Lower bounds from smaller clusters, for charges (+1, −2, −1, −1, +2) of masses (3, 2, 1.5, 1.5, 1) in a plane

Five point charges move in a continuous plane, with H = Σ pᵢ²/2mᵢ + Σᵢ<ⱼ qᵢqⱼ/rᵢⱼ and ħ = 1. Particles 1 to 5 have charges +1, −2, −1, −1, +2 and masses 3, 2, 1.5, 1.5, 1. E is the bottom of the spectrum, at zero total momentum, with identical particles symmetric in space. Labels such as 12 name groups of particles. Bound E by splitting H.

Bounds are rounded outwards (lower ones down, upper ones up). Gaps, and percentages of them, come from the printed numbers.

If H is split into pieces, E is at least the sum of their ground energies. An attraction −g/r with kinetic energy νk²/2, where the momentum k is conjugate to the separation, has the ground energy −2g²/ν. An isolated pair has ν = 1/mᵢ + 1/mⱼ:
attracting pairs | g | ν | energy alone
12 | 2 | 5/6 | −9.6
13, 14 | 1 | 1 | −2
25 | 4 | 1.5 | −64/3
35, 45 | 2 | 5/3 | −4.8

Drop the repulsions (15, 23, 24, 34) and divide each particle's kinetic energy equally among its attractions. Rounded down, the pairs get ν₁₂ = 0.3611; ν₁₃ = ν₁₄ = 4/9; ν₂₅ = 7/12; ν₃₅ = ν₄₅ = 2/3, so E ≥ −2[4/0.3611 + 2 × 1/(4/9) + 16/(7/12) + 2 × 4/(2/3)] ≥ −110.012. Better, particle 1 gives 0.7 to 12, 0.15 to 13 and 0.15 to 14; 2 gives 0.59 to 12 and 0.41 to 25; 3 gives 0.32 to 13 and 0.68 to 35; 4 gives 0.32 to 14 and 0.68 to 45; 5 gives 0.85 to 25, 0.08 to 35 and 0.07 to 45. Then ν₁₂ = 0.5283; ν₁₃ = ν₁₄ = 0.2633; ν₂₅ = 1.055; ν₃₅ = 8/15; ν₄₅ = 0.5233, and E ≥ −2[4/0.5283 + 2 × 1/0.2633 + 16/1.055 + 4/(8/15) + 4/0.5233] ≥ −90.955.

At zero total momentum p₁ can be eliminated, and any combination Σcₙpₙ with cⱼ − cᵢ = 1 (and c₁ = 0) is conjugate to the separation of i and j. A semidefinite program picks
k₁₂ = p₂ + 0.474p₃ + 0.474p₄ + 0.702p₅, ν₁₂ = 0.642
k₁₃ = 0.25p₂ + p₃ + 0.261p₄ + 0.328p₅, ν₁₃ = 0.442
k₁₄ = 0.25p₂ + 0.261p₃ + p₄ + 0.328p₅, ν₁₄ = 0.442
k₂₅ = −0.294p₂ + 0.145p₃ + 0.145p₄ + 0.706p₅, ν₂₅ = 1.295
k₃₅ = 0.11p₂ − 0.615p₃ + 0.061p₄ + 0.385p₅, ν₃₅ = 0.925
k₄₅ = 0.11p₂ + 0.061p₃ − 0.615p₄ + 0.385p₅, ν₄₅ = 0.925
To three decimals, Σνk² is 0.832p₂² + 0.997p₃² + 0.997p₄² + 1.331p₅² + 0.664p₂·p₃ + 0.664p₂·p₄ + 0.665p₂·p₅ + 0.666p₃·p₄ + 0.663p₃·p₅ + 0.663p₄·p₅, and twice the kinetic energy is 0.833p₂² + p₃² + p₄² + 1.333p₅² + 0.667p₂·p₃ + 0.667p₂·p₄ + 0.667p₂·p₅ + 0.667p₃·p₄ + 0.667p₃·p₅ + 0.667p₄·p₅. Unrounded, the latter minus the former is positive semidefinite. So E ≥ −2[4/0.642 + 2 × 1/0.442 + 16/1.295 + 2 × 4/0.925] ≥ −63.519.

A triple can also keep part of a repulsion. Each takes a positive part of the kinetic form, which fixes its three ν (rounded here, with their shares of the isolated values; the rest of each is spent in triples that lack that pair). Its energy is at least inf (hφ)/φ for its Hamiltonian h and any φ > 0 (Barta). Here log φ is a polynomial of 255 terms in compactified distances, and Bernstein expansions verify the infimum. With optimized shares:
123 (and likewise 124): potential −0.11/r₁₂ − 0.2/r₁₃ + 0.16/r₂₃, with ν₁₂ = 0.04969 (6.0%), ν₁₃ = 0.12672 (13%), ν₂₃ = 0.03622 (3.1%). Its pair 13 alone would have −0.6313, and the triple is above −0.6526.
134: potential −0.8/r₁₃ − 0.8/r₁₄ + 1/r₃₄, with ν₁₃ = 0.4765 (48%), ν₁₄ = 0.4765 (48%), ν₃₄ = 0.2127 (16%). Its pair 13 alone would have −2.686, and the triple is above −2.7728.
125: potential −1.78/r₁₂ − 1.72/r₂₅ + 2/r₁₅, with ν₁₂ = 0.6692 (80%), ν₂₅ = 0.6074 (40%), ν₁₅ = 0.2801 (21%). Its pair 25 alone would have −9.741, and the triple is above −10.4554.
235 (and likewise 245): potential −1.14/r₂₅ − 2/r₃₅ + 1.84/r₂₃, with ν₂₅ = 0.4413 (29%), ν₃₅ = 1.1806 (71%), ν₂₃ = 0.3515 (30%). Its pair 35 alone would have −6.776, and the triple is above −6.8849.
No attraction goes to 135, 145 or 345. So E ≥ −2 × 0.6526 − 2.7728 − 10.4554 − 2 × 6.8849 ≥ −28.304.

From above, 300 correlated Gaussians give E ≤ −24.336, in ball arithmetic. Relative to that energy:
pieces | E ≥ | gap | seconds
pairs, equal shares | −110.012 | 352% | –
pairs, tuned shares | −90.955 | 274% | –
pairs, mixed momenta | −63.519 | 161% | 0.05
triples | −28.304 | 16% | 280
Thus −28.304 ≤ E ≤ −24.336, from the row for triples. Triples close 90% of the gap that pairs leave.

The rest is uncertified. The triples' own trial energies add up to −27.898, so up to about 10% of their gap comes from bounding them, and the rest from the splitting. With the repulsions dropped, the best triples would give about −61.1. In the Gaussian state the repulsion is 6.66 (15), 8.44 (23, 24) and 1.40 (34), or 42% of the pairs' gap of 39.183. Each triple's mean in that state exceeds its bound. The last column is the loss, relative to |E|, of the best splitting without that triple and its copies.
triple | mean | excess, over all copies | loss without it
123 (×2) | −0.4806 | 0.3440 | under 0.5%
134 | −1.9188 | 0.8540 | 4.2%
125 | −9.5383 | 0.9171 | 29%
235 (×2) | −5.9591 | 1.8516 | 39%

The relaxations' optimal ⟨1/r⟩, beside the Gaussian state's:
pairs | coupling | pairs' optimum | triples' optimum | Gaussians
12 | −2 | 12.5 | 6.9 | 5.08
13, 14 | −1 | 9.05 | 4.4 | 2.89
15 | +2 | dropped | 3.0 | 3.33
23, 24 | +2 | dropped | 2.2 | 2.11
25 | −4 | 12.4 | 8.4 | 9.84
34 | +1 | dropped | 1.6 | 1.40
35, 45 | −2 | 8.65 | 4.1 | 2.46